Moment hierarchy for the spin-1/2 Heisenberg model on the Shastry–Sutherland lattice with the diagonals of its squares, J = (1, 1, 1)

Spins 1/2 sit on the infinite Shastry–Sutherland lattice with the diagonals of its squares. Its 2D cell has four sites (A1 to A4), and A3(0,−1) is A3 shifted by (0,−1) cells. Each cell's 14 bonds form three symmetry classes:
class 1, J₁ = 1: A1–A3, A1–A3(0,−1), A1–A4, A1–A4(−1,0), A2–A3, A2–A3(1,0), A2–A4, A2–A4(0,1) (making a connected net)
class 2, J₂ = 1: A1–A2(−1,0), A3–A4(0,1) (making dimers)
class 3, J₃ = 1: A1–A2, A1–A2(−1,−1), A3–A4, A3–A4(−1,1) (diagonals, making chains)
H = Σ J Sᵢ·Sⱼ counts each bond once, with ħ = 1. Bound the ground-state energy per site, e.

Bounds and proved ranges are rounded outwards (lower ends down, upper ends up), and a tiny safety margin can shift even round values. Gaps and percentages come from the printed numbers.

Let c₁, c₂, c₃ be the means of ⟨S·S⟩ over each class. Then e = 2c₁ + 0.5 c₂ + c₃. Squares give a first bound. Their four-spin terms cancel by S×S = iS, and an unbonded pair is given its extreme S·S.
Let S be A1's spin, and L₁ the sum over A3, A3(0,−1), A4, A4(−1,0), L₂ the spin of A2(−1,0) and L₃ the sum over A2, A2(−1,−1). For U = −3.1 S − 0.4 L₁ − 0.5 L₂ − 0.5 L₃ + iS×(0.9 L₁ + L₂ + L₃) and V = 1.6 + S·(0.9 L₁ + L₂ + L₃),
  0 ≤ U†·U + V² = 9.7675 + 9.41 S·L₁ + 10.5 S·L₂ + 10.5 S·L₃ + 0.7675 L₁² + 1.75 L₁·L₂ + 1.75 L₁·L₃ + L₂² + 2L₂·L₃ + L₃².
On average S·L₁ = 4c₁, S·L₂ = c₂, S·L₃ = 2c₃, L₁² ≤ 4.5 + 2c₂ + 4c₃, L₁·L₂ ≤ 0.5 + 2c₁, L₁·L₃ ≤ 1 + 4c₁, L₂² = 0.75, L₂·L₃ ≤ 0.5 and L₃² ≤ 2, so 48.14 c₁ + 12.035 c₂ + 24.07 c₃ ≥ −19.59625.
Multiplying by 0.04155 gives e ≥ −0.81423 + R, with the remainder R = −0.00022 c₁ − 0.00006 c₂ − 0.00011 c₃ (rounded away from zero). Since c₁ ≤ 1/4, c₂ ≤ 1/4 and c₃ ≤ 1/4, R ≥ −0.0001. So e ≥ −0.8144.

Any state bounds e from above. These repeat a unit along the given cell vectors, perhaps with commuting or disjoint gates on top, so that interval arithmetic can evaluate them on the infinite lattice.
optimized unit | repeated by | e ≤
four unentangled spins | (1,0) (0,1) | −0.375 + 10⁻⁶
four spins with 14 commuting gates exp(−iθSᶻSᶻ), one a bond, in local axes | (1,0) (0,1) | −0.5395
one 16-site cluster | (2,−2) (1,1) | −0.5225
one 16-site cluster joined by three 4-site gates | (2,0) (0,2) | −0.5620

The matrix ⟨P†Q⟩ over any list of operators is positive semidefinite in every state. A ground state averaged over symmetries keeps its energy, so entries can be equated under translations and 8 point operations, and many vanish or coincide by spin symmetries and time reversal. Optimizing over the remaining entries, or moments, is a semidefinite program, whose dual certificate is verified in interval arithmetic. The list is centred on A1, with 1 included, and reach is the sum of an operator's sites' distances from the centre, in bonds. For example, with A1, A3, A2(−1,0) as sites 0 to 2, the matrix's real part, summed over components, includes
P \ Q | S₀ | S₁ | S₂ | iS₀×S₁ | iS₀×S₂
S₀ | 3/4 | c₁ | c₂ | −c₁ | −c₂
S₁ | c₁ | 3/4 | c₁ | c₁ | 0
S₂ | c₂ | c₁ | 3/4 | 0 | c₂
iS₀×S₁ | −c₁ | c₁ | 0 | 3/8 − (1/2)c₁ | (1/2)c₁
iS₀×S₂ | −c₂ | 0 | c₂ | (1/2)c₁ | 3/8 − (1/2)c₂

rung | operators added (how many) | moments | e ≥ | relative gap to −0.5620 | uncertified c₁, c₂, c₃ | seconds
1 | Sᵢ to reach 1 (8) | 8 | −1.1251 | 100% | 0.00, −0.75, −0.75 | <0.1
2 | Sᵢ to reach 3 (47) | 56 | −1.1251 | 100% | 0.00, −0.75, −0.75 | <0.1
3 | Sᵢ·Sⱼ on bonds to reach 4 (59) | 231 | −0.8284 | 47% | −0.06, −0.53, −0.44 | <0.1
4 | Sᵢ×Sⱼ on bonds to reach 3 (40) | 439 | −0.6417 | 14% | −0.07, −0.34, −0.33 | 0.2
5 | rank-2 SᵢSⱼ on bonds to reach 3 (40) | 439 | −0.6417 | 14% | −0.07, −0.34, −0.33 | 0.2
6 | products of spins two steps apart to reach 2 (81) | 1047 | −0.6329 | 13% | −0.07, −0.34, −0.32 | 0.8
7 | three-spin products to reach 2 (84) | 1387 | −0.6324 | 13% | −0.07, −0.34, −0.32 | 2
8 | Sᵢ to reach 4 (79); Sᵢ·Sⱼ on bonds to reach 6 (133); three-spin products to reach 3 (224) | 4338 | −0.6221 | 11% | −0.07, −0.34, −0.31 | 29
Rank 2 is the symmetric traceless part of the tensor product, and pairs two steps apart get all three products. Three-spin products live on connected triples, as Sᵢ(Sⱼ·Sₖ) and Sᵢ·(Sⱼ×Sₖ). The levels of a three-arm star require c₂ + 2c₃ ≥ −1.25, but rungs 1, 2 and 3 have −2.25, −2.25 and −1.41. Rung 4 has −1.00.

Starting from rung 7's −0.6324, each group of operators is either dropped or extended by one shell, and the extensions' gains were used to choose rung 8:
operators | e ≥ if dropped | next reach (how many) | moments | e ≥ if extended
Sᵢ | −0.6472 | 4 (79) | 2167 | −0.6301
Sᵢ·Sⱼ on bonds | −0.6326 | 5 (102) | 1755 | −0.6310
Sᵢ×Sⱼ on bonds | −0.6445 | 4 (59) | 1710 | −0.6322
rank-2 SᵢSⱼ on bonds | −0.6324 | 4 (59) | 1710 | −0.6324
products of spins two steps apart | −0.6409 | 3 (195) | 2361 | −0.6309
three-spin products | −0.6329 | 3 (224) | 2834 | −0.6232
Dropping Sᵢ costs most, 0.0148 or 21% of that rung's gap. Of the extensions that were run, that of three-spin products gains most, 0.0092 or 13% of that rung's gap. Adding Sᵢ·Sⱼ on bonds gained 0.2967 at first, but only 0.0002 of that is lost by dropping them now.

Rung 8 raises the −0.8144 worked out above to −0.6221, with a separate certificate that isn't printed. So −0.6221 ≤ e ≤ −0.5620, which is 0.1870 to 0.2471 below the unentangled state's −0.375. Diagonalizing 20 sites with periods (2,−1) (1,2) gives an uncertified −0.6161. Minimizing and maximizing a mean under rung 7 and e ≤ −0.5620 bounds it too.
symmetry-averaged mean | rung 8, uncertified | best trial state | proved range
c₁ | −0.069 | −0.052 | −0.249 to 0.009
c₂ | −0.340 | −0.312 | −0.592 to −0.007
c₃ | −0.314 | −0.303 | −0.458 to −0.009
S·S on A1–A2(0,−1) (2 steps) | −0.102 | not run | −0.364 to 0.206
S·S on A1–A1(1,0) (2 steps) | 0.162 | not run | −0.055 to 0.241
S·S on A1–A1(1,−1) (3 steps) | 0.088 | not run | ≥ −0.384
S·S on A1–A2(−2,0) (3 steps) | −0.152 | not run | not run
S·S on A1–A3(−2,0) (4 steps) | 0.029 | not run | not run

At other values of J₃, rung 7 and a state with commuting gates, its repeating unit and angles chosen afresh for each row, give these bounds, beside the rung's uncertified means:
J₃ | e ≥ | e ≤ | relative gap | c₁ | c₂ | c₃ | S·S on A1–A2(0,−1)
0.25 | −0.5751 | −0.4751 | 21% | −0.30 | 0.005 | 0.10 | 0.18
0.5 | −0.5585 | −0.4368 | 28% | −0.26 | −0.10 | 0.03 | 0.16
0.75 | −0.5706 | −0.4665 | 22% | −0.16 | −0.28 | −0.15 | 0.06
1.25 | −0.7208 | −0.6245 | 15% | −0.05 | −0.31 | −0.38 | −0.12
1.5 | −0.8197 | −0.7154 | 15% | −0.03 | −0.27 | −0.41 | −0.13
2 | −1.0322 | −0.9057 | 14% | −0.02 | −0.23 | −0.44 | −0.13